Stability against breakup of charges (+3, −2, +2, −3) of masses (3, 3, 1, 1)

Four point charges move in continuous three-dimensional space, with H = Σ pᵢ²/2mᵢ + Σᵢ<ⱼ qᵢqⱼ/rᵢⱼ and ħ = 1. Particles 1 to 4 have charges +3, −2, +2, −3 and masses 3, 3, 1, 1. E is the bottom of the spectrum, at zero total momentum. Labels such as 12 name groups of particles. Is there a bound state, and by how much?

All bounds are rounded outwards (lower ones down, upper ones up), with T and the required −V rounded up. Percentages come from the printed numbers and, except the first trial function's, are rounded down.

By the HVZ theorem the continuum starts at the lowest breakup into two fragments. A trial energy proves binding only against lower bounds on those. A fragment with no attraction counts as 0, and a pair with attraction −g/r and ν = 1/mᵢ + 1/mⱼ has −g²/(2ν). Triples are bounded below by a verified local energy (Barta) or by their pairs. Upper bounds come from Gaussians or from their own breakups. Rounded outwards:
12: g = 6, ν = 2/3, energy −27
14: g = 9, ν = 4/3, energy −30.375
23: g = 4, ν = 4/3, energy −6
34: g = 6, ν = 2, energy −9
123: [−27.040, −27.000], not shown to be below its pair 12
124: [−34.048, −33.907], at least 11% below its pair 14
134: [−30.424, −30.375], not shown to be below its pair 14
234: [−9.011, −9.000], not shown to be below its pair 34

The breakups are:
fragments | their charges | energy
14 + 23 | 0, 0 | −36.375
12 + 34 | +1, −1 | −36
124 + 3 | −2, +2 | [−34.048, −33.907]
134 + 2 | +2, −2 | [−30.424, −30.375]
123 + 4 | +3, −3 | [−27.040, −27.000]
234 + 1 | −3, +3 | [−9.011, −9.000]
13 + 24 | +5, −5 | 0
The lowest is 14 + 23.

A first trial function is exp(−Σ aᵢⱼrᵢⱼ²), with a₁₂ = 23, a₁₄ = 0.56, a₂₃ = 0.27, a₃₄ = 2.3 and the rest zero. Its kinetic energy is (3/2)Σaν ≈ (3/2)(23 × 2/3 + 0.56 × 4/3 + 0.27 × 4/3 + 2.3 × 2) ≈ 31.6. Each ⟨1/r⟩ is √(8/(πΩ)), where Ω is the pair's resistance in a network of conductances aᵢⱼ: Ω₁₂ = 0.04316, Ω₁₃ = 1.394, Ω₁₄ = 1.251, Ω₂₃ = 1.405, Ω₂₄ = 1.269, Ω₃₄ = 0.4031. The potential energy is −6 × 7.681 + 6 × 1.352 − 9 × 1.427 − 4 × 1.346 + 6 × 1.417 − 6 × 2.513 ≈ −62.8. The total, about −31.2, is 14% short of −36.375.

Sums of such Gaussians, with every aᵢⱼ locally optimized as a random search adds terms, under a growing cap on their widths, give in ball arithmetic the upper bounds U. Margins are relative, and rounded down.
Gaussians | U | margin below −36.375 | seconds
1 | −31.2 | −14.3% | 0.02
3 | −36.3 | −0.207% | 0.08
8 | −38.6 | 6.11% | 0.3
20 | −39.547 | 8.72% | 0.8
60 | −39.793 | 9.39% | 2.0
200 | −39.820 | 9.47% | 9.5

U first passes −36.375 with eight Gaussians. The system is bound, by at least 3.44. A separate splitting of H into triples gives E ≥ −43.07, so the binding energy is at most 6.70.

In the last trial state (⟨1/r⟩ is rounded so as to raise the energy, and ⟨r⟩ is uncertified):
pairs | qᵢqⱼ | ⟨1/r⟩ | ⟨r⟩ | ⟨r⟩ of the pair alone
12 | −6 | 7.3586 | 0.225 | 0.167
13 | +6 | 2.1292 | 0.613 | –
14 | −9 | 4.6231 | 0.359 | 0.222
23 | −4 | 2.3361 | 0.598 | 0.500
24 | +6 | 3.0341 | 0.440 | –
34 | −6 | 2.5858 | 0.569 | 0.500
Its potential energy is thus V ≤ −79.638, and its kinetic energy is found to be T ≤ 38.552/m₁ + 29.411/m₂ + 4.0888/m₃ + 13.078/m₄. For other masses the same state, best dilated, gives E ≤ −V²/(4T). That proves binding if it's below each breakup whose fragments don't have opposite charges, since a 1/r tail binds any that do. For example:
change | T | E ≤ | those breakups ≥ | verdict
m₁ × 0.8 | 43.034 | −36.84 | −34.59 (14 + 23) | bound
m₁ × 1.25 | 37.251 | −42.56 | −37.98 (14 + 23) | bound
m₂ × 0.8 | 42.273 | −37.50 | −36.03 (14 + 23) | bound
m₂ × 1.25 | 37.861 | −41.87 | −36.70 (14 + 23) | bound
m₃ × 0.8 | 40.844 | −38.81 | −35.43 (14 + 23) | bound
m₃ × 1.25 | 39.004 | −40.65 | −37.44 (14 + 23) | bound
m₄ × 0.8 | 43.091 | −36.79 | −31.58 (14 + 23) | bound
m₄ × 1.25 | 37.206 | −42.61 | −41.74 (14 + 23) | bound
At the original masses it's enough that −V ≥ 76.119 > √(4 × 39.822 × 36.375). The repulsions add up to at most 30.98 and can only raise thresholds, so they could all be 11% stronger.

Suppose that only one level of the trial state's symmetry lay below ρ = −36.375, which isn't proved. With the state's variance of 62.0 and ρ − U ≥ 3.44, Temple's inequality would give E ≥ −39.8204 − 62.0/3.44 ≥ −57.9, no better than −43.07. A further calculation, which weights the residual by the inverse kinetic energy (Lehmann and Goerisch), would give −39.8514. Without the hypothesis, this shows only that some level lies between that value and ρ.